Intensity-dependent Rabi model with a Stark term and a Kerr term: which of two sectors lies lower

A doublet (σz = ±1, σ₊ = σ₋† = |↑⟩⟨↓|) couples to an untruncated oscillator a. In units of a's quantum,
H = a†a + 0.1σz + 0.25σz a†a + 0.5a†²a² + 0.1(a√(a†a) + √(a†a)a†)(σ₊ + σ₋).
E₁ is the lowest energy among the states that H connects to |0,↓⟩ (no quanta), and E₂ the same for |0,↑⟩. Enclose E₂ − E₁.

Bounds are rounded outwards (lower ones down, upper ones up), and pivots are rounded down. Gaps come from the printed numbers.

First sector. a√(a†a)σ₊ annihilates |0,↓⟩, and √(a†a)a†σ₊ and √(a†a)a†σ₋ alternately generate |0,↓⟩, |1,↑⟩, |2,↓⟩, |3,↑⟩, |4,↓⟩, …. In this chain d(n) = ⟨n|H|n⟩ and β(n) = ⟨n−1|H|n⟩², counting sites from 0.
|2j,↓⟩: d(2j) = 2j − 0.1 − 0.25(2j) + 0.5(2j)(2j−1) = 2j² + 0.5j − 0.1, β(2j) = 0.01(2j)².
|2j+1,↑⟩: d(2j+1) = (2j+1) + 0.1 + 0.25(2j+1) + 0.5(2j+1)(2j) = 2j² + 3.5j + 1.35, β(2j+1) = 0.01(2j+1)².
Thus d = −0.1, 1.35, 2.4, 6.85, 8.9, 16.35, 19.4, 29.85, … and β = 0, 0.01, 0.04, 0.09, 0.16, 0.25, 0.36, 0.49, ….

Second sector. a√(a†a)σ₋ annihilates |0,↑⟩, and √(a†a)a†σ₋ and √(a†a)a†σ₊ alternately generate |0,↑⟩, |1,↓⟩, |2,↑⟩, |3,↓⟩, |4,↑⟩, ….
|2j,↑⟩: d(2j) = 2j + 0.1 + 0.25(2j) + 0.5(2j)(2j−1) = 2j² + 1.5j + 0.1, β(2j) = 0.01(2j)².
|2j+1,↓⟩: d(2j+1) = (2j+1) − 0.1 − 0.25(2j+1) + 0.5(2j+1)(2j) = 2j² + 2.5j + 0.65, β(2j+1) = 0.01(2j+1)².
Thus d = 0.1, 0.65, 3.6, 5.15, 11.1, 13.65, 22.6, 26.15, … and β = 0, 0.01, 0.04, 0.09, 0.16, 0.25, 0.36, 0.49, ….

In the first sector, ψ = (10, −1) has Σψ² = 101 and Σdψ² = −10 + 1.35 = −8.65, and the links subtract 2(10√0.01) ≥ 2, so ⟨H⟩ ≤ (−8.65 − 2)/101 ≤ −0.105. For any weight q > 0, a link can lower the energy by at most qψ(n)² + (β/q)ψ(n−1)², by a completed square. So H ≥ diag R, with R(n) = d(n) − q(n) − β(n+1)/q(n+1) and q(0) = 0. In the second sector, q(2j) = 1.6(2j) and q(2j+1) = 1.6(2j+1) give
R(2j) = 2j² + 1.5j + 0.1 − 1.6(2j) − 0.00625(2j+1) = 2j² − 1.7125j + 0.09375,
R(2j+1) = 2j² + 2.5j + 0.65 − 1.6(2j+1) − 0.00625(2j+2) = 2j² − 0.7125j − 0.9625.
Beyond site 3, R(n) ≥ R(4) = 4.66875 ≥ x = 0.081, so there the pivots of H − x, eliminated inwards by p(n) = d(n) − x − β(n+1)/p(n+1), are at least q(n). From q(4) = 6.4, rounding down:
p(3): 5.069 − 0.16/6.4 → 5.044
p(2): 3.519 − 0.09/5.044 → 3.501
p(1): 0.569 − 0.04/3.501 → 0.557
p(0): 0.019 − 0.01/0.557 → 0.001
All are positive, so E₂ ≥ 0.081 > −0.105 ≥ E₁.

Conversely, for E₂, ψ = (10, −2) has Σψ² = 104 and Σdψ² = 10 + 2.6 = 12.6, and the links subtract 2(20√0.01) ≥ 4, so ⟨H⟩ ≤ (12.6 − 4)/104 ≤ 0.083. For E₁, q(2j) = 2j and q(2j+1) = 2j+1 give
R(2j) = 2j² + 0.5j − 0.1 − 2j − 0.01(2j+1) = 2j² − 1.52j − 0.11,
R(2j+1) = 2j² + 3.5j + 1.35 − (2j+1) − 0.01(2j+2) = 2j² + 1.48j + 0.33.
Beyond site 3, R(n) ≥ R(4) = 4.85 ≥ x = −0.108, and from q(4) = 4:
p(3): 6.958 − 0.16/4 → 6.918
p(2): 2.508 − 0.09/6.918 → 2.494
p(1): 1.458 − 0.04/2.494 → 1.441
p(0): 0.008 − 0.01/1.441 → 0.001
Hence 0.186 ≤ E₂ − E₁ ≤ 0.083 + 0.108 = 0.191.

With more digits, and the two gaps' sum relative to the splitting of about 0.189:
last site kept | E₁ | E₂ | both gaps/splitting | decided | time
1 | [−0.106960, −0.106864] | [0.08199, 0.08239] | 0.0026 | yes | 8 ms
2 | [−0.10694063, −0.10693970] | [0.0820317, 0.0820337] | 1.6e-5 | yes | 8 ms
3 | [−0.1069401014, −0.1069400990] | [0.0820318391, 0.0820318482] | 6.1e-8 | yes | 9 ms
So 0.188971938 ≤ E₂ − E₁ ≤ 0.188971950 from the last row, against 0.2 without the coupling. The last row's upper states have ⟨a†a⟩ ≈ 0.00486 and ⟨σz⟩ ≈ −0.990, against ⟨a†a⟩ ≈ 0.0315 and ⟨σz⟩ ≈ 0.937 (uncertified).

With the couplings scaled by λ:
λ | E₂ − E₁
0.25 | [0.199, 0.200]
0.5 | [0.197, 0.198]
0.75 | [0.193, 0.194]
1 | [0.188, 0.189]
1.25 | [0.182, 0.183]
1.5 | [0.175, 0.176]
2 | [0.158, 0.159]